Handy–Bessis bounds for the potential 2/r + 2r² inside a hard wall at r = 4 (three dimensions, ℓ = 0)

A particle in three dimensions has H = p² + V(r) inside a hard wall at r = 4, with V = 2/r + 2r² and ħ = 2m = 1. Its angular momentum is ℓ = 0. Bound the lowest level of this sector, E₀.

Bounds, including derived ones, are rounded outwards (lower ones down, upper ones up). Widths and widening factors come from the printed numbers.

The reduced radial function u obeys −u″ + Uu = Eu, with U = V, and vanishes at the origin like r. The lowest state has no node, so μₜ = ∫rᵗ Gu dr, with G = r, are the moments of a positive measure. For a test function Gh, (H − E)Gh = GR with
  R = −h″ − 2r⁻¹h′ + (2r² + 2r⁻¹ − E)h.
At E = E₀, ∫GRu dr = −σh(4), where σ = r |u′| at r = 4. Taking h = rᵗ gives
  2μₜ₊₂ − Eμₜ + 2μₜ₋₁ − t(t + 1)μₜ₋₂ + σ·4ᵗ = 0
With μ₀ = 1, in terms of E, μ₁, μ₋₁ and μ₂,
  σ = E − 2μ₋₁ − 2μ₂
  μ₃ = −1 − 2E + 0.5Eμ₁ + 5μ₋₁ + 4μ₂
  μ₄ = 3 − 8E − μ₁ + 16μ₋₁ + 16μ₂ + 0.5Eμ₂
  μ₅ = −32.5E − E² + 6μ₁ + 0.25E²μ₁ + 64μ₋₁ + 2.5Eμ₋₁ + 63μ₂ + 2Eμ₂

Their Hankel matrix must be positive, also when weighted by 4r⁻¹ − 1. For instance,
  μ₁μ₃ − μ₂² = −μ₁ − 2Eμ₁ + 0.5Eμ₁² + 4μ₁μ₂ + 5μ₁μ₋₁ − μ₂² ≥ 0
  μ₂μ₄ − μ₃² = −1 − 4E − 4E² + Eμ₁ + 2E²μ₁ + 11μ₂ + 8Eμ₂ + 10μ₋₁ + 20Eμ₋₁ − 0.25E²μ₁² − μ₁μ₂ − 4Eμ₁μ₂ − 5Eμ₁μ₋₁ + 0.5Eμ₂² − 24μ₂μ₋₁ − 25μ₋₁² ≥ 0
Where that fails, some h has R > 0 and is not negative at a wall, which the integral above forbids at E₀. At E = 5,
  h = r² − 6r + 10
  h′ = 2r − 6
  h″ = 2
  R = 2r⁴ − 12r³ + 15r² + 32r − 68 + 32r⁻¹
R is positive for 0 < r < 4, with minimum 0.96 at r ≈ 0.960. As h > 0 too, the local energy E + R/h exceeds E, and E₀ > 5 (Barta).
At E = 6.6,
  h = −r⁸ − 30r⁷ + 550r⁶ − 3280r⁵ + 9000r⁴ − 10670r³ + 1920r² + 2100r + 4000
  h′ = −8r⁷ − 210r⁶ + 3300r⁵ − 16400r⁴ + 36000r³ − 32010r² + 3840r + 2100
  h″ = −56r⁶ − 1260r⁵ + 16500r⁴ − 65600r³ + 108000r² − 64020r + 3840
  R = −2r¹⁰ − 60r⁹ + 1106.6r⁸ − 6364r⁷ + 14382r⁶ + 3088r⁵ − 85220r⁴ + 191022r³ − 206012r² + 118020r − 33720 + 3800r⁻¹
R is positive for 0 < r < 4, with minimum 6.9 at r ≈ 1.87. Also h > 0, so E₀ > 6.6.
At E = 7.3,
  h = r⁴ − 7.4r³ + 18.2r² − 13.5r − 3
  h′ = 4r³ − 22.2r² + 36.4r − 13.5
  h″ = 12r² − 44.4r + 36.4
  R = 2r⁶ − 14.8r⁵ + 29.1r⁴ + 29.02r³ − 173.66r² + 223.75r − 114.3 + 21r⁻¹
R is positive for 0 < r < 4, with minimum 0.19 at r ≈ 1.58. Here h(4) = 16.6, and h changes sign at r ≈ 2.19. Kept only where h < 0, so that hR < 0, the test function is a trial state of energy below E, so E₀ < 7.3.
At E = 6.74,
  h = r⁸ − 120r⁶ + 874r⁵ − 2500r⁴ + 2640r³ + 650r² − 1570r − 1350
  h′ = 8r⁷ − 720r⁵ + 4370r⁴ − 10000r³ + 7920r² + 1300r − 1570
  h″ = 56r⁶ − 3600r⁴ + 17480r³ − 30000r² + 15840r + 1300
  R = 2r¹⁰ − 246.74r⁸ + 1750r⁷ − 4263.2r⁶ − 850.76r⁵ + 24938r⁴ − 52153.6r³ + 48199r² − 19798.2r + 2059 + 440r⁻¹
R is positive for 0 < r < 4, with minimum 3.7 at r ≈ 1.47. Here h(4) = 722, and h changes sign at r ≈ 2.73, so E₀ < 6.74.
The table has the best bounds found as more moments are used, each with an exactly checked h. Diagonalization guides the search for E. The interval's width is relative to the first excitation energy in this sector, E₁ − E₀ ≈ 5.35.

moments up to | matrix size | E₀ | width | seconds
r² | 2 | ≥ 3.7 | — | 0.03
r⁴ | 3 | ≥ 5.5 | — | 0.03
r⁶ | 4 | [6.17, 7.14] | 0.18 | 0.04
r⁸ | 5 | [6.50, 6.90] | 0.075 | 0.05
r¹⁰ | 6 | [6.624, 6.72] | 0.018 | 0.06
r¹² | 7 | [6.6573, 6.6654] | 0.0015 | 0.07
r¹⁴ | 8 | [6.6615, 6.66241] | 1.7×10⁻⁴ | 0.08
r¹⁶ | 9 | [6.66195, 6.66216] | 3.9×10⁻⁵ | 0.1
r²⁰ | 11 | [6.6620375, 6.6620395] | 3.7×10⁻⁷ | 0.2
r²⁴ | 13 | [6.66203837, 6.66203838] | 1.9×10⁻⁹ | 0.2

With moments up to r⁸: without the matrix weighted by 4r⁻¹ − 1, only E₀ ≥ 1.0 is found. Leaving out the sign of σ widens the interval to [6.28, 6.90], by a factor of 1.6.

Let E* be the lowest level for ℓ = 1. With test functions r² h, and now μₜ = ∫rᵗ r² u dr and σ = r² |u′| at r = 4,
  R = −h″ − 4r⁻¹h′ + (2r² + 2r⁻¹ − E)h
  2μₜ₊₂ − Eμₜ + 2μₜ₋₁ − t(t + 3)μₜ₋₂ + σ·4ᵗ = 0
  σ = E − 2μ₋₁ − 2μ₂
  μ₃ = −1 − 2E + 0.5Eμ₁ + 6μ₋₁ + 4μ₂
  μ₄ = 5 − 8E − μ₁ + 16μ₋₁ + 16μ₂ + 0.5Eμ₂
At E = 7.3,
  h = r² − 5r + 6.8
  h′ = 2r − 5
  h″ = 2
  R = 2r⁴ − 10r³ + 6.3r² + 38.5r − 69.64 + 33.6r⁻¹
R is positive for 0 < r < 4, with minimum 0.47 at r ≈ 1.15. Also h > 0, so E* > 7.3.
At E = 9,
  h = r⁶ − 20r⁵ + 150r⁴ − 538r³ + 929r² − 595r − 65.16
  h′ = 6r⁵ − 100r⁴ + 600r³ − 1614r² + 1858r − 595
  h″ = 30r⁴ − 400r³ + 1800r² − 3228r + 1858
  R = 2r⁸ − 40r⁷ + 291r⁶ − 894r⁵ + 414r⁴ + 4752r³ − 13767.32r² + 16897r − 9893.56 + 2249.68r⁻¹
R is positive for 0 < r < 4, with minimum 0.14 at r ≈ 1.70. Here h(4) = 2.84, and h changes sign at r ≈ 2.66, so E* < 9.
Moments up to r²⁴ put E* in [8.79355087, 8.79355089], and E* − E₀ in [2.13151249, 2.13151252].